Magnetization steps of spins 1/2 on a pair of 8-rings joined through a linking site

All 17 sites have spin s = 1/2. H = Σ J Sᵢ·Sⱼ over 18 bonds:
J = 2 on 4–5, 5–6, 12–13, 13–14
J = 1 on 1–2, 1–8, 1–17, 2–3, 3–4, 6–7, 7–8, 9–10, 9–16, 9–17, 10–11, 11–12, 14–15, 15–16
Bound the lowest energy E(S) of each total spin. With M the total Sᶻ, which M are provably the ground state's in H − hM?

Bounds on E(S) are rounded outwards (lower ones down, upper ones up), and the largest ε is rounded up. Gaps, steps and percentages come from the printed numbers.

The polarized state has E(17/2) = 14×0.25 + 4×0.5 = 5.5. A magnon Σ uᵢS⁻ᵢ lowers this by ε if εuᵢ = Σⱼ J sⱼ(uᵢ − uⱼ). Here Σⱼ J sⱼ is 1.5 on {1,4,6,9,12,14}, 1 on {2,3,7,8,10,11,15,16,17} and 2 on {5,13}. The largest ε is just under 3.2364. Magnons are bosons whose hard cores and SᶻSᶻ repulsion (J > 0) only raise the energy, so E(17/2 − k) ≥ 5.5 − 3.2364k, and ε is the saturation field.

For S = 13/2, split H − 3M into solvable pieces, whose minima add up to a lower bound. S(A) sums the spins on the sites A, and a ⊗ b → c gives the sizes of two spins and of their sum. M′ is a piece's own M:
  S₁·S₂ − M′ is least at 1/2 ⊗ 1/2 → 0: −0.75 − 1×0 = −0.75; likewise S₁·S₈, S₉·S₁₀ and S₉·S₁₆
  S₁·S₁₇ − M′ is least at 1/2 ⊗ 1/2 → 0: −0.75 − 1×0 = −0.75; likewise S₉·S₁₇
  S₂·S₃ − 2M′ is least at 1/2 ⊗ 1/2 → 1: 0.25 − 2×1 = −1.75; likewise S₇·S₈, S₁₀·S₁₁ and S₁₅·S₁₆
  S₃·S₄ − M′ is least at 1/2 ⊗ 1/2 → 0: −0.75 − 1×0 = −0.75; likewise S₆·S₇, S₁₁·S₁₂ and S₁₄·S₁₅
  S₄·S₅ − M′ is least at 1/2 ⊗ 1/2 → 0: −0.75 − 1×0 = −0.75; likewise S₅·S₆, S₁₂·S₁₃ and S₁₃·S₁₄
  S₅·S(4,6) − M′ is least at 1/2 ⊗ 1 → 1/2: −1 − 1×(1/2) = −1.5; likewise S₁₃·S(12,14)
Bonds in several pieces get their full J: 2×1 = 2 on 4–5 (and bonds equivalent by symmetry). The pieces' fields total 3×1 = 3 on 1, 4, 5, 6, 9, 12, 13, 14; 2 + 1 = 3 on 2, 3, 7, 8, 10, 11, 15, 16; 2×1 = 2 on 17. The field missing on single spins costs at most 1×(1/2) = 0.5. The sum is −4×0.75 − 2×0.75 − 4×1.75 − 4×0.75 − 4×0.75 − 2×1.5 − 0.5 = −21, so at M = S, E(S) ≥ −21 + 3S.

A moment bound minimizes ⟨H⟩ requiring only ⟨O†O⟩ ≥ 0 for spin polynomials O of a given degree (at degree 3, scalars and vectors on connected sites), and that S² acts as S(S+1) in the moments used. From degree 2 it also uses two facts about a sector's lowest state: ⟨[H, Sᵢ·Sⱼ×Sₖ]⟩ = 0, and ⟨[O, [H, O]]⟩ ≥ 0 for O = Σ c Sᵢ·Sⱼ. At S = 13/2 the sizes are 36 (<0.1 s), 1257 (4 s) and 1629 (6 s) moments. Certified bounds on E(S), with the pieces retuned for each S:
S | multiplets | magnons ≥ | pieces ≥ | degree 1 ≥ | degree 2 ≥ | degree 3 ≥ | trial ≤
15/2 | 16 | 2.263 | 2.000 | −7.653 | 2.262 | 2.263 | 2.264
13/2 | 119 | −0.973 | −1.500 | −9.812 | −0.973 | −0.973 | −0.972
11/2 | 544 | −4.210 | −3.945 | −11.660 | −3.337 | −3.304 | −3.290
9/2 | 1700 | −7.446 | −6.389 | −13.206 | −5.424 | −5.349 | −5.316
7/2 | 3808 | −10.682 | −8.389 | −14.455 | −7.027 | −6.901 | −6.766
5/2 | 6188 | −13.919 | −10.385 | −15.416 | −8.301 | −8.221 | −8.158
3/2 | 7072 | −17.155 | −10.500 | −16.096 | −9.186 | −9.119 | −9.026
1/2 | 4862 | −20.392 | −10.500 | −16.501 | −9.657 | −9.643 | −9.637

Relative to the spectrum's width, about 5.5 + 9.637 = 15.137, the worst gaps to the trial energies are 71% for magnons (at S = 1/2), 15% for pieces (at S = 5/2), 66% for degree 1 (at S = 15/2), 1.7% for degree 2 (at S = 7/2) and 0.89% for degree 3 (at S = 7/2).

M = S is lowest wherever its trial energy − hS is below the lower bound − hS′ of every other spin S′. That proves these steps below saturation:
  M = 1/2 between h = 0 and −9.119 + 9.637 = 0.518
  M = 3/2 between h = −9.026 + 9.643 = 0.617 and −8.221 + 9.026 = 0.805
  M = 5/2 between h = −8.158 + 9.119 = 0.961 and −6.901 + 8.158 = 1.257
  M = 9/2 between h = −5.316 + 6.901 = 1.585 and −3.304 + 5.316 = 2.012
  M = 11/2 between h = −3.29 + 5.349 = 2.059 and −0.973 + 3.29 = 2.317
  M = 13/2 between h = −0.972 + 3.304 = 2.332 and 2.263 + 0.972 = 3.235
The widest of these, at 13/17 of the full M, spans 28% of the saturation field. The table leaves M = 7/2 and 15/2 undecided. The graph is bipartite, so Lieb–Mattis gives S = 1/2 at h = 0 without any numerics.